Pair binding on a seven-site cluster with 10 bonds in the repulsive Hubbard model, over a range of U

The seven sites have one orbital each, and the 10 bonds are 1–2–3–4, 5–6, 1–3, 1–4, 2–4, 2–5, 3–5 and 5–7. The Hamiltonian is H = −t Σ hᵢⱼ + U Σ nᵢ↑nᵢ↓, where hᵢⱼ = Σσ (c†ᵢσ cⱼσ + h.c.) hops along a bond. Here t = 1, so energies are in units of t.

E(N) is the lowest energy of this finite model with N electrons, and Δ = E(8) + E(6) − 2E(7) is negative when a pair binds. What is its sign throughout 1 ≤ U ≤ 2?

Lower bounds are rounded down, intervals where Δ's sign is proved are rounded inwards, and those that contain a change of sign outwards. Percentages come from the printed intervals.

The one-electron levels are −3.389, −1.332, 0, 0.639, 1 (twice) and 2.082, so seven free electrons leave an open shell, with one in the orbital at 0.639. Values on a grid prove nothing in between, but each E is a minimum of functions linear in U, and so is concave. It therefore lies above the chord through any two lower bounds, between their points, and below the straight line ⟨H(U)⟩ of any one trial state, whose slope is that state's number of doubly occupied sites. The lower bounds below come from verified Cholesky factorizations (the numbers of multiplets are 1225 for N = 6, 1225 for N = 7 and 1225 for N = 8; 3.3 s in all), and the lines from the lowest state at each point, rounded upwards.

U | E(6) ≥ | line above E(6) | E(7) ≥ | line above E(7) | E(8) ≥ | line above E(8)
1 | −7.9824 | −9.3118 + 1.3295U | −6.8858 | −8.6903 + 1.8047U | −5.7387 | −7.9519 + 2.2133U
1.3 | −7.5978 | −9.1993 + 1.2321U | −6.3555 | −8.6046 + 1.7302U | −5.0940 | −7.806 + 2.0863U
1.42 | −7.4526 | −9.14 + 1.1884U | −6.1497 | −8.562 + 1.6989U | −4.8466 | −7.7405 + 2.0381U
1.5 | −7.3587 | −9.0953 + 1.1579U | −6.0147 | −8.5308 + 1.6775U | −4.6848 | −7.6952 + 2.0071U
1.6 | −7.2449 | −9.0338 + 1.1181U | −5.8589 | −8.065 + 1.3789U | −4.4860 | −7.6372 + 1.9696U
1.63 | −7.2115 | −9.014 + 1.1059U | −5.8202 | −7.7175 + 1.1641U | −4.4270 | −7.6195 + 1.9587U
1.7 | −7.1453 | −8.544 + 0.8228U | −5.7395 | −7.6809 + 1.1422U | −4.2908 | −7.5779 + 1.9337U
2 | −6.9068 | −8.4423 + 0.7678U | −5.4136 | −7.4232 + 1.0049U | −3.7865 | −6.9942 + 1.6039U

The lines above E(7) from U = 1.7 and 2 meet at U ≈ 1.8769, at a height of −5.5371. The rival chord, under the mean of E(6) and E(8), is at −5.4990 there and clears both ends too, so Δ > 0 on that whole interval. Between U = 1.3 and 1.42, the chord under the mean of E(6) and E(8) minus the line −8.6046 + 1.7302U above E(7) goes from 0.00944 to −0.001884, which gives Δ > 0 from 1.3 up to 1.400. Between U = 1.5 and 1.42, the chord under E(7) minus the line −8.39525 + 1.5825U above the mean of E(6) and E(8) goes from 0.0068 to −0.0016, which gives Δ < 0 from 1.5 down to 1.436. The points were chosen one at a time, each near the middle of a long stretch that was still open. Using every interval's chords and the lines from its two ends, they decide this much:

point added | proved | share of the range left open
1 and 2 | Δ > 0 on (1, 1.08) and (1.87, 2) | 79%
1.5 | Δ > 0 on (1, 1.19) and (1.81, 2); Δ < 0 on (1.46, 1.51) | 57%
1.6 | Δ > 0 on (1, 1.19) and (1.78, 2); Δ < 0 on (1.46, 1.61) | 44%
1.3 | Δ > 0 on (1, 1.38) and (1.78, 2); Δ < 0 on (1.45, 1.61) | 24%
1.7 | Δ > 0 on (1, 1.386) and (1.637, 2); Δ < 0 on (1.445, 1.618) | 7.8%
1.42 | Δ > 0 on (1, 1.419) and (1.637, 2); Δ < 0 on (1.424, 1.618) | 2.4%
1.63 | Δ > 0 on (1, 1.419) and (1.628, 2); Δ < 0 on (1.424, 1.625) | 0.80%

Δ changes sign somewhere in 1.419 ≤ U ≤ 1.424. Δ changes sign somewhere in 1.625 ≤ U ≤ 1.628. Repulsion alone thus binds a pair here: at U = 1.5, two copies of the cluster gain at least 0.0136 (in units of t) by holding 6 and 8 electrons instead of 7 each.